An exciton screened by a two-dimensional electron gas

Static Thomas–Fermi screening with length r₀ = 10 gives v = 1/r − ∫₀^∞ e^(−t) dt/√(r² + 100t²). In excitonic units the relative motion in the continuum plane has H = −½∇² + V, with V = −v. Enclose E, the lowest level with angular momentum m = 0.

Bounds are rounded outwards (lower ones down, upper ones up), and coefficients so as to raise the parabola. Gaps and percentages come from the printed numbers.

Near 0, v ≈ 1/r − 0.1 ln(11.23/r), and far out v ≈ 100/r³ − 90000/r⁵. Since V ≥ −1/r, the Coulomb level with no nodes, n = 1/2, gives E ≥ −1²/(2·0.5²) = −2. V is concave in r², so it lies below the parabola −1.075 + 0.3382r² that touches at r = 1.1. Its frequency is ω = √0.6764, so E ≤ −1.075 + ω ≤ −0.252.

The positive function ψ = (r + 1.2)^(−0.216) exp(−1.82r) has
  Hψ/ψ = V − 1.6562 + 1/r − 0.48312/(r + 1.2) − 0.131328/(r + 1.2)².
Interval arithmetic shows that this exceeds −1.68 everywhere, so by Barta's theorem E does too.
Some values, each from the unrounded v:
r | r·v | V | parabola | Hψ/ψ
0.02 | 0.987 | −49.4 | −1.07 | −1.51
0.05 | 0.973 | −19.5 | −1.07 | −1.58
0.1 | 0.953 | −9.53 | −1.07 | −1.63
0.3 | 0.890 | −2.97 | −1.04 | −1.67
0.4 | 0.865 | −2.16 | −1.02 | −1.67
0.5 | 0.842 | −1.68 | −0.990 | −1.67
0.8 | 0.783 | −0.978 | −0.859 | −1.66
1 | 0.749 | −0.749 | −0.737 | −1.65
3 | 0.530 | −0.177 | 1.97 | −1.62

Temple's E ≥ ⟨H⟩ − variance/(ρ − ⟨H⟩) needs a floor ρ under all but one level of m = 0. Counting nodes in a staircase below V gives ρ = −0.08. The trial φ = exp(−2r) has Hφ = (−2)exp(−2r) + (V + 1/r)φ, so ⟨H⟩ ≈ 2.000 − 3.657 = −1.657, the first term being kinetic, with variance 0.00601. Subtracting 0.00601/1.58 gives E ≥ −1.661.

Lehmann's and Ritz's bounds from (1 + (α − 2)r)exp(−αr), with a geometric sequence of α chosen afresh in each row. The moments (uncertified) are Ritz's, and the variance is that of the mixture with the highest Temple bound. Gaps are relative to the binding at the best upper bound.
functions | first α | ratio | ⟨r⟩ | ⟨v⟩ | variance | lower | upper | gap/binding | seconds, given the α
1 | 2 | – | 0.500 | 3.66 | 0.0060 | −1.6610 | −1.6571 | 0.0024 | 0.06
2 | 2 | 1.5 | 0.515 | 3.56 | 3.0e-4 | −1.65862 | −1.65842 | 1.2e-4 | 0.03
3 | 2 | 1.5 | 0.515 | 3.56 | 3.1e-4 | −1.65857 | −1.65843 | 8.4e-5 | 0.04
5 | 2 | 1.5 | 0.516 | 3.56 | 6.4e-5 | −1.658475 | −1.658452 | 1.4e-5 | 0.06
8 | 2 | 1.3 | 0.516 | 3.56 | 5.7e-6 | −1.6584611 | −1.6584574 | 2.2e-6 | 0.05
12 | 0.9 | 1.5 | 0.516 | 3.56 | 3.4e-6 | −1.65845765 | −1.65845740 | 1.5e-7 | 0.09

So −1.65845765 ≤ E ≤ −1.65845740. Half of the variance comes from r < 0.15 with one function, and from r < 4.3 with 12. Relative to the binding energy, the earlier lower bounds fall short of the best upper one by 21% (Coulomb) and 1.3% (Barta).

Varying r₀:
r₀ | parabola | lower | upper
3.5 | −0.0748 | −1.3083 | −1.3082
7 | −0.195 | −1.5612 | −1.5611
10 | −0.252 | −1.6585 | −1.6584
14 | −0.3 | −1.7327 | −1.7326
28 | −0.374 | −1.8421 | −1.8419